7 repelling beads joined by 11 springs

Classical beads a to g move in three dimensions. Each of the springs ab, ac, ae, af, ag, bc, cd, cg, de, ef, eg has the energy r²/2, and each of the 21 pairs of beads adds 1/r², r being their distance. Springs can cross. Enclose the lowest energy E₀.

Bounds are rounded outwards (lower ones down, upper ones up), the best c down, and energies in other dimensions up. Gaps come from the printed bounds.

For any w > 0, 1/r² ≥ m(w) − wr²/2 with m = √(2w), and equality at w = 2/r⁴. Giving each pair a weight w leaves Σ m(w) plus a quadratic form in the positions, with the matrix Ω = L − L(w), where L is the springs' graph Laplacian and L(w) that of the weights. So Ω ⪰ 0 proves E₀ ≥ Σ m(w).

Equal weights. The degrees are 5, 2, 4, 2, 4, 2, 3, and det(λ − L) = λ(λ² − 6λ + 7)(λ² − 8λ + 11)(λ² − 8λ + 14). Its lowest nonzero root, 1.5858, must cover the eigenvalue 7w of L(w), so w = 0.2265 (rounded down) and E₀ ≥ 14.13.

Paths. There are 11, 10 pairs at graph distances D = 1, 2. Try w = c/D⁴. By Cauchy–Schwarz a pair's r² is at most D times the sum of r² along a shortest path, so it loads each spring there by c/D³, shared equally among such paths. The loads, divided by c, are
ab af: 1 + (5/2)/8 = 1.3125
cd de: 1 + (7/3)/8 = 1.2917
ac ae: 1 + (11/6)/8 = 1.2292
bc ef: 1 + (3/2)/8 = 1.1875
cg eg: 1 + (4/3)/8 = 1.1667
ag: 1 + 1/8 = 1.125
Loads up to 1 keep Ω ⪰ 0, so c ≈ 0.7619. The unrounded c gives m ≈ 1.2344, 0.3086 and E₀ ≥ 16.66. Testing Ω directly allows c = 0.8241, for 17.33.

Free weights. E is convex in the Gram matrix of the beads, so its minimum in 6 dimensions is easy to find, and its unrounded distances give the best w, here rounded down.
pairs | D | r | w | m
ab af | 1 | 1.304 | 0.691 | 1.1756
ac ae | 1 | 1.245 | 0.832 | 1.2900
ag | 1 | 1.229 | 0.876 | 1.3236
bc ef | 1 | 1.260 | 0.793 | 1.2594
cd de | 1 | 1.341 | 0.619 | 1.1127
cg eg | 1 | 1.272 | 0.763 | 1.2353
ad | 2 | 1.927 | 0.144 | 0.5367
bd df | 2 | 2.440 | 0.0564 | 0.3359
be cf | 2 | 2.394 | 0.0608 | 0.3487
bf | 2 | 2.498 | 0.0513 | 0.3203
bg fg | 2 | 2.032 | 0.117 | 0.4837
ce | 2 | 1.659 | 0.263 | 0.7253
dg | 2 | 1.797 | 0.191 | 0.6181
Ω has the diagonal 0.934, 0.231, 0.669, 0.314, 0.669, 0.231, 0.173, and exact elimination finds only the positive pivots 0.934, 0.128, 0.101, 0.009, 0.02, 0.001. So E₀ ≥ 18.006. Weights of 14 digits (<0.01 s) give 18.017217, and with the best of 150 descents in 3D,
18.017217 ≤ E₀ ≤ 18.017218.

Relative to the upper bound, the gap is 22% with equal weights, 7.5% with paths, 3.8% with the best c and under 0.0001% with free weights. The relaxed optimum spans 3 dimensions (numerically), with Σx² = 4.50, 3.56, 1.31 along its principal axes. The best energies found in 1D (27.4658) and in 2D (18.9687) obey the same bound.